Building the Kantorovich potential of four electrons on 8 sites of a body-centred cubic lattice

A finite lattice model has four electrons, at most one per site. With coordinates in units of 1/√3, the sites are A (4,1,0), B (0,3,0), C (5,0,1), D (1,2,1), E (3,2,1), F (2,1,2), G (4,1,2), H (3,2,3). The Coulomb pair energy 60/r is rounded to w = 60, 52, 37, 31, 30, 24, 23, 21, 18 at squared distances r² = 1, 4/3, 8/3, 11/3, 4, 19/3, 20/3, 8, 35/3. The mean occupations are ρ = A 0.5, B 0.1, C 0.2, D 0.5, E 0.9, F 0.7, G 0.6, H 0.5. A plan is a mixture of configurations (lists of occupied sites) with these means, and V is the least mean repulsion of any plan. No quantum state with these occupations has less.

The pair energies are
   B  C  D  E  F  G  H
A 23 60 31 60 37 52 31
B    18 60 31 30 21 24
C       23 37 31 60 30
D          52 60 31 37
E             60 60 52
F                52 60
G                   60

Given any potential u on the sites, call a configuration's repulsion minus its sum of u its net energy. If c is the lowest of the 70 net energies, averaging gives V ≥ c + Σ u_i ρ_i. Start from the Fermi–Amaldi potential, 3/4 of Σ_{j≠i} w_ij ρ_j, rounded: u = A 117, B 89, C 112, D 114, E 128, F 130, G 132, H 125. The lowest is BCFH, with c = 193 − 89 − 112 − 130 − 125 = −263, so V ≥ −263 + 494.7 = 231.7.

If every lowest configuration has at most k electrons in a set S, but ρ(S) > k, raising u on S by δ gains δ(ρ(S) − k), until a fuller configuration ties. Each step scans many sets for an S with a large gain. It lists the configurations that are lowest, then one that ties with them soonest and its present net energy.
1. S = EFGH has ρ = 2.7 but gets 2 from BCFH. BFGH has 3 there, at 247 − 89 − 130 − 132 − 125 = −229, so δ = 34. Now u = (117, 89, 112, 114, 162, 164, 166, 159), c = −331, V ≥ 255.5.
2. S = ADEFGH has ρ = 3.7 but gets at most 3 from BCFH, BFGH. ADGH has 4 there, at 242 − 117 − 114 − 166 − 159 = −314, so δ = 17. Now u = (134, 89, 112, 131, 179, 181, 183, 176), c = −382, V ≥ 267.4.
3. S = ADEF has ρ = 2.6 but gets at most 2 from ADGH, AFGH, BFGH. AEFH has 3 there, at 300 − 134 − 179 − 181 − 176 = −370, so δ = 12. Now u = (146, 89, 112, 143, 191, 193, 183, 176), c = −406, V ≥ 274.6.
4. S = CDEFG has ρ = 2.9 but gets 2 from ADGH, AEFH, AFGH. ADFG has 3 there, at 263 − 146 − 143 − 193 − 183 = −402, so δ = 4. Now u = (146, 89, 116, 147, 195, 197, 187, 176), c = −414, V ≥ 278.2.
5. S = ABCDE has ρ = 2.2 but gets at most 2 from ADFG, ADGH, AEFH, AFGH, BEFG, CEFH. CDEH has 3 there, at 231 − 116 − 147 − 195 − 176 = −403, so δ = 11. Now u = (157, 100, 127, 158, 206, 197, 187, 176), c = −436, V ≥ 280.4.
6. S = ACEG has ρ = 2.2 but gets 2 from ADFG, ADGH, AEFH, BEFG, CDEH, CEFH. AEFG has 3 there, at 321 − 157 − 206 − 197 − 187 = −426, so δ = 10. Now u = (167, 100, 137, 158, 216, 197, 197, 176), c = −456, V ≥ 282.4.
7. S = DEF has ρ = 2.1 but gets at most 2 from ADFG, ADGH, AEFG, AEFH, BEFG, CDEH, CEFH. DEFG has 3 there, at 315 − 158 − 216 − 197 − 197 = −453, so δ = 3. Now u = (167, 100, 137, 161, 219, 200, 197, 176), c = −462, V ≥ 282.7.
8. S = GH has ρ = 1.1 but gets 1 from ADFG, AEFG, AEFH, BEFG, CDEH, CEFH, DEFG. DEGH has 2 there, at 292 − 161 − 219 − 197 − 176 = −461, so δ = 1. Now u = (167, 100, 137, 161, 219, 200, 198, 177), c = −463, V ≥ 282.8.

The lowest configurations can now be mixed into ρ, and such a plan attains the bound:
probability | configuration | repulsion | sum of u
0.2 | AEFG | 60 + 37 + 52 + 60 + 60 + 52 = 321 | 784
0.2 | AEFH | 60 + 37 + 31 + 60 + 52 + 60 = 300 | 763
0.2 | CDEH | 23 + 37 + 30 + 52 + 37 + 52 = 231 | 694
0.1 | ADFG | 31 + 37 + 52 + 60 + 31 + 52 = 263 | 726
0.1 | BEFG | 31 + 30 + 21 + 60 + 60 + 52 = 254 | 717
0.1 | DEFG | 52 + 60 + 31 + 60 + 60 + 52 = 315 | 778
0.1 | DEGH | 52 + 31 + 37 + 60 + 52 + 60 = 292 | 755
Hence V = 0.2·321 + 0.2·300 + 0.2·231 + 0.1·263 + 0.1·254 + 0.1·315 + 0.1·292 = 282.8, which is 47 below the mean field, Σ_{i<j} w_ij ρ_i ρ_j = 329.8. Relative to that 47, the gap was 109% initially, 33% after step 2, 9.8% after step 4, 0.85% after step 6 and 0.21% after step 7.

Since c doesn't depend on ρ, the same u is a tangent bound for every other density:
charge moved | tangent bound | exact | an optimal plan
0.1 from F to D | 282.8 − 0.1·39 = 278.9 | 279.1 | 0.2 AEFG + 0.2 CDEH + 0.1 ADEH + 0.1 ADFG + 0.1 AEFH + 0.1 BEFG + 0.1 DEFG + 0.1 DEGH
0.2 from E to D | 282.8 − 0.2·58 = 271.2 | 271.2 | 0.3 ADFG + 0.2 AEFH + 0.2 CDEH + 0.1 BEFG + 0.1 DEFG + 0.1 DEGH
0.4 from D to A | 282.8 + 0.4·6 = 285.2 | 290.8 | 0.5 AEFG + 0.1 ABEH + 0.1 ACEH + 0.1 ADGH + 0.1 AEFH + 0.1 CEFH
0.5 from H to A | 282.8 − 0.5·10 = 277.8 | 287.4 | 0.3 ADEG + 0.2 ACEF + 0.2 AEFG + 0.1 ABEF + 0.1 ADEF + 0.1 ADFG